14 + 6 unequal charges on the sphere S² with the Gaussian core exp(−3r²)

20 classical particles lie on the unit sphere in ℝ³: 14 of kind A with charge q = 1 and 6 of kind B with charge q = 10. A pair at chord distance r has the energy qq′ times exp(−3r²). Enclose the lowest total energy E₀.

Bounds are rounded outwards (lower ones down, upper ones up). Unless stated otherwise, gaps come from the printed bounds.

With t = x·y = 1 − r²/2, two unit charges have f(t) = exp(6t − 6). The zonal polynomials of S² are P₁ = t, P₂ = (3t² − 1)/2, P₃ = (5t³ − 3t)/2, P₄ = (35t⁴ − 30t² + 3)/8, … By the addition theorem, Σ_ij z_i z_j P_k(t_ij) ≥ 0 for any weights z.

First take z = q. Then any h = Σ c_k P_k ≤ f with c₁, c₂, … ≥ 0 gives E₀ ≥ [5476c₀ − 614h(1)]/2, as Σq = 74 and Σq² = 614. That is the Delsarte–Yudin problem for M = 2738/307 ≈ 8.919 equal particles. If their low multipoles vanished, a particle's partners would have Σ t^j = M⟨t^j⟩ − 1, with the uniform average ⟨t^j⟩, that is −1, 1.9729, −1, 0.7837, … The best h of degree m touches f at the nodes t of their Gauss or Radau rule, with weights w, and proves 307 Σ w f. The table uses the unrounded t and w.
m | t (w) | f(t) | lower bound
1 | −0.126 (7.92) | 0.001162 | 2.8
2 | −1 (1.85), 0.141 (6.07) | 6.144×10⁻⁶, 0.005763 | 10.7
3 | −0.692 (3.34), 0.286 (4.58) | 3.892×10⁻⁵, 0.01376 | 19.4

A single h touches f at the same t for all pairs, whatever their charges. Instead give pairs of the kinds a and b their own h_ab = c_ab + Σ G_k[a, b] P_k ≤ f. If the matrices G_k are positive semidefinite, each multipole term T_k = ½ Σ_ij q_i q_j G_k[a_i, a_j] P_k(t_ij) is nonnegative, and E is a constant plus Σ_pairs qq′(f − h_ab) + Σ T_k. A certificate of degree 4, checked in interval arithmetic, is
h_AA = 0.0553 + 0.1928 P₁ + 0.2173 P₂ + 0.1907 P₃ + 0.1109 P₄
h_AB = 0.04304 + 0.1039 P₁ + 0.1042 P₂ + 0.0637 P₃ + 0.0203 P₄
h_BB = 0.02452 + 0.056 P₁ + 0.05 P₂ + 0.023 P₃ + 0.0038 P₄
The G_k pass an exact positivity test, with determinants 1.6×10⁻⁶, 7.4×10⁻⁶, 0.00033, 9.3×10⁻⁶. The constant is qq′c_ab for each pair, less ½q² Σ_k G_k[a, a] for each particle:
E₀ ≥ 91 × 0.0553 + 840 × 0.04304 + 1500 × 0.02452 − 7 × 0.7117 − 300 × 0.1328 = 33.144.

Semidefinite programs give the best certificates. The middle columns are the dual optimum's nearest shell with at least 0.05 partners, as t (partners), and are uncertified.
degree | A around A | A around B | B around B | lower bound | seconds
1 | 0.056 (13) | −0.056 (14) | −0.169 (5) | 3.1 | 0.08
2 | 0.405 (11.17) | 0.24 (9.9) | 0.079 (4.03) | 13.2 | 0.1
4 | 0.768 (7.18) | 0.424 (5.93) | 0.232 (3.14) | 33.22 | 0.2
5 | 0.813 (6.04) | 0.43 (5.75) | 0.232 (3.19) | 34.83 | 0.2
7 | 0.868 (4.71) | 0.431 (4.37) | 0.261 (3.26) | 36.736 | 0.3
12 | 0.995 (0.63) | 0.43 (4.24) | 0.263 (3.27) | 36.883 | 0.6
20 | 1 (0.51) | 0.431 (4.24) | 0.263 (3.27) | 36.885 | 1.1

The best of 800 numerical descents has its nearest pairs in these ranges (up to four in a row).
pairs | t (partners) | energy of all such pairs
A around A | 1 to 0.82 (2.86), 0.73 to 0.59 (2.43), 0.52 to 0.47 (1.43), 0.4 (0.29) | 14.1769
A around B | 0.51 to 0.42 (4.5), 0.36 (0.33), 0.21 (0.33), 0.07 (0.33) | 13.1239
B around B | 0.25 (3), −0.47 (1), −0.79 to −0.8 (1) | 10.2614
So 36.885 ≤ E₀ ≤ 37.563. Relative to the upper bound, the gap is 48% with a single h of degree 3, and with matrices 92% at degree 1, 65% at 2, 12% at 4, 7.3% at 5, 2.2% at 7, 1.8% at 12 and 1.8% at 20.

From unrounded values, the last gap comes from f − h on AB pairs (31%), f − h on BB pairs (25%), T₇ (13%), T₃ (8%) and other terms, each no larger (23% in all). In the degree-20 certificate, the top eigenvectors of G₁, G₂, …, times the charges, weight a B 5.21, 4.67, 3.47, 1.66, −0.27, −1.77, −1.87 times as much as an A, against the charge ratio 10.